Bounds on the charge dispersion of a superconducting island with Josephson energy −25 cos φ + 1.6 cos 2φ

A superconducting island has H = 4(n − g)² + V in units of its charging energy e²/2C, with V = −25 cos φ + 1.6 cos 2φ. The phase φ has period 2π, and n = −i d/dφ counts Cooper pairs, with no cut-off. The offset charge is g. V has a local minimum of −23.4 at φ = 0; a local maximum of 26.6 at φ = π. Bound the charge dispersion, Δ, which is the ground energy at g = ½ minus that at g = 0.

Bounds, including derived ones, are rounded outwards (lower ones down, upper ones up). Percentages and the relative width of Δ's interval come from the printed numbers.

Gauging g away makes ψ periodic at g = 0 and antiperiodic at g = ½. Let E₀ be the lowest periodic level, and E₊ and E₋ the lowest even and odd antiperiodic ones, so that Δ = min(E₊, E₋) − E₀. In z = cos φ, V = 3.2z² − 25z − 1.6. Each of these states has the sign of a known function G, so μₜ = ∫zᵗ Gψ dφ are moments of a positive measure (Handy and Bessis). Write (H − E)Gh = GR, with primes for d/dz. Then ∫GRψ = 0 for h = zᵗ is their recursion, and their Hankel minors are nonnegative.
For E₀, with G = 1 and μ₀ = 1:
  R = (4z² − 4)h″ + 4zh′ + (3.2z² − 25z − 1.6 − E)h
  3.2μₜ₊₂ − 25μₜ₊₁ + [0.8(5t² − 2) − E]μₜ − 4t(t − 1)μₜ₋₂ = 0
  μ₂ = (8 + 5E + 125μ₁)/16
  μ₃ = (1000 + 625E + 15433μ₁ + 80Eμ₁)/256
  μ₄ = (126024 + 73005E + 400E² + 1785125μ₁ + 20000Eμ₁)/4096
  μ₂ − μ₁² = (8 + 5E + 125μ₁ − 16μ₁²)/16 ≥ 0
For E₊, with G = cos(φ/2) and μ₀ = 1:
  R = (4z² − 4)h″ + (8z − 4)h′ + (3.2z² − 25z − 0.6 − E)h
  3.2μₜ₊₂ − 25μₜ₊₁ + [0.2(20t² + 20t − 3) − E]μₜ − 4tμₜ₋₁ − 4t(t − 1)μₜ₋₂ = 0
  μ₂ = (3 + 5E + 125μ₁)/16
  μ₃ = (695 + 625E + 15033μ₁ + 80Eμ₁)/256
  μ₄ = (91499 + 69005E + 400E² + 1655365μ₁ + 20000Eμ₁)/4096
  μ₂ − μ₁² = (3 + 5E + 125μ₁ − 16μ₁²)/16 ≥ 0
For E₋, with G = sin(φ/2) and μ₀ = 1:
  R = (4z² − 4)h″ + (8z + 4)h′ + (3.2z² − 25z − 0.6 − E)h
  3.2μₜ₊₂ − 25μₜ₊₁ + [0.2(20t² + 20t − 3) − E]μₜ + 4tμₜ₋₁ − 4t(t − 1)μₜ₋₂ = 0
  μ₂ = (3 + 5E + 125μ₁)/16
  μ₃ = (55 + 625E + 15033μ₁ + 80Eμ₁)/256
  μ₄ = (11499 + 69005E + 400E² + 1634885μ₁ + 20000Eμ₁)/4096
  μ₂ − μ₁² = (3 + 5E + 125μ₁ − 16μ₁²)/16 ≥ 0

An h with R > 0 contradicts this, and so excludes E. For G = 1 and E = −17.337,
  h = z⁸ − 4000z⁵ − 50000z⁴ − 233000z³ − 549000z² − 635800z − 278750
  h′ = 8z⁷ − 20000z⁴ − 200000z³ − 699000z² − 1098000z − 635800
  h″ = 56z⁶ − 80000z³ − 600000z² − 1398000z − 1098000
  R = 3.2z¹⁰ − 25z⁹ + 271.737z⁸ − 12800z⁷ − 60224z⁶ + 41452z⁵ + 81350z⁴ − 44281z³ − 20613z² + 11965.4z + 5311.25
R is positive for −1 < z < 1, with minimum 1400 at z ≈ −0.359. Here h < 0, so the local energy E + R/h is below E, and E₀ < −17.337.
For G = cos(φ/2) and E = −17.346,
  h = −z⁶ + 1000z⁴ + 6600z³ + 20100z² + 29760z + 16730
  h′ = −6z⁵ + 4000z³ + 19800z² + 40200z + 29760
  h″ = −30z⁴ + 12000z² + 39600z + 40200
  R = −3.2z⁸ + 25z⁷ + 3015.254z⁶ − 3856z⁵ − 3814z⁴ + 4055.6z³ + 1330.6z² − 1009.04z + 320.58
R is positive for −1 < z < 1. As h > 0 too, the local energy E + R/h exceeds E, and E₊ > −17.346 (Barta).
The table has the best bounds found as more moments are used, each with an exactly checked h. Diagonalization guides the search for E.

moments up to | E₀ | E₊ | E₋ | Δ | seconds
z⁴ | [−18.4, −15.0] | [−17.79, −16.2] | [−8.7, −1.5] | ≤ 2.2 | 0.08
z⁶ | [−17.348, −17.333] | [−17.34172, −17.34092] | [−5.421, −5.382] | ≤ 0.00708 | 0.1
z⁸ | [−17.34163, −17.34142] | [−17.341383, −17.341338] | [−5.40100, −5.40047] | [0.000037, 0.000292] | 0.1
z¹⁰ | [−17.34151763, −17.34151714] | [−17.34135668, −17.34135651] | [−5.4007611, −5.4007597] | [0.00016046, 0.00016112] | 0.1
z¹² | [−17.341517389, −17.341517387] | [−17.341356606, −17.341356605] | [−5.400760354, −5.400760352] | [0.000160781, 0.000160784] | 0.1

The last interval for Δ has a width of 1.9×10⁻⁵ times its midpoint. At g = ½ the ground state is even about φ = 0 in this gauge, and the first excitation energy lies in [11.940596251, 11.940596254].

The same method gives Δ as the capacitance is scaled, with V and the unit of energy kept. The factors 2 and 3 were not tried, as diagonalization gives too small a Δ there. The semiclassical estimate is 2ω exp(−S)/√(eπ), where ω is a well's harmonic quantum and S the action under the barrier at ω/2 above the minimum.

factor | Δ | ω | S | estimate | against the nearer bound
0.5 | [0.009956, 0.009972] | 17.25 | 7.079 | 0.00995 | within 1%
1 | [0.000160781, 0.000160784] | 12.20 | 10.866 | 1.59×10⁻⁴ | 1.1% below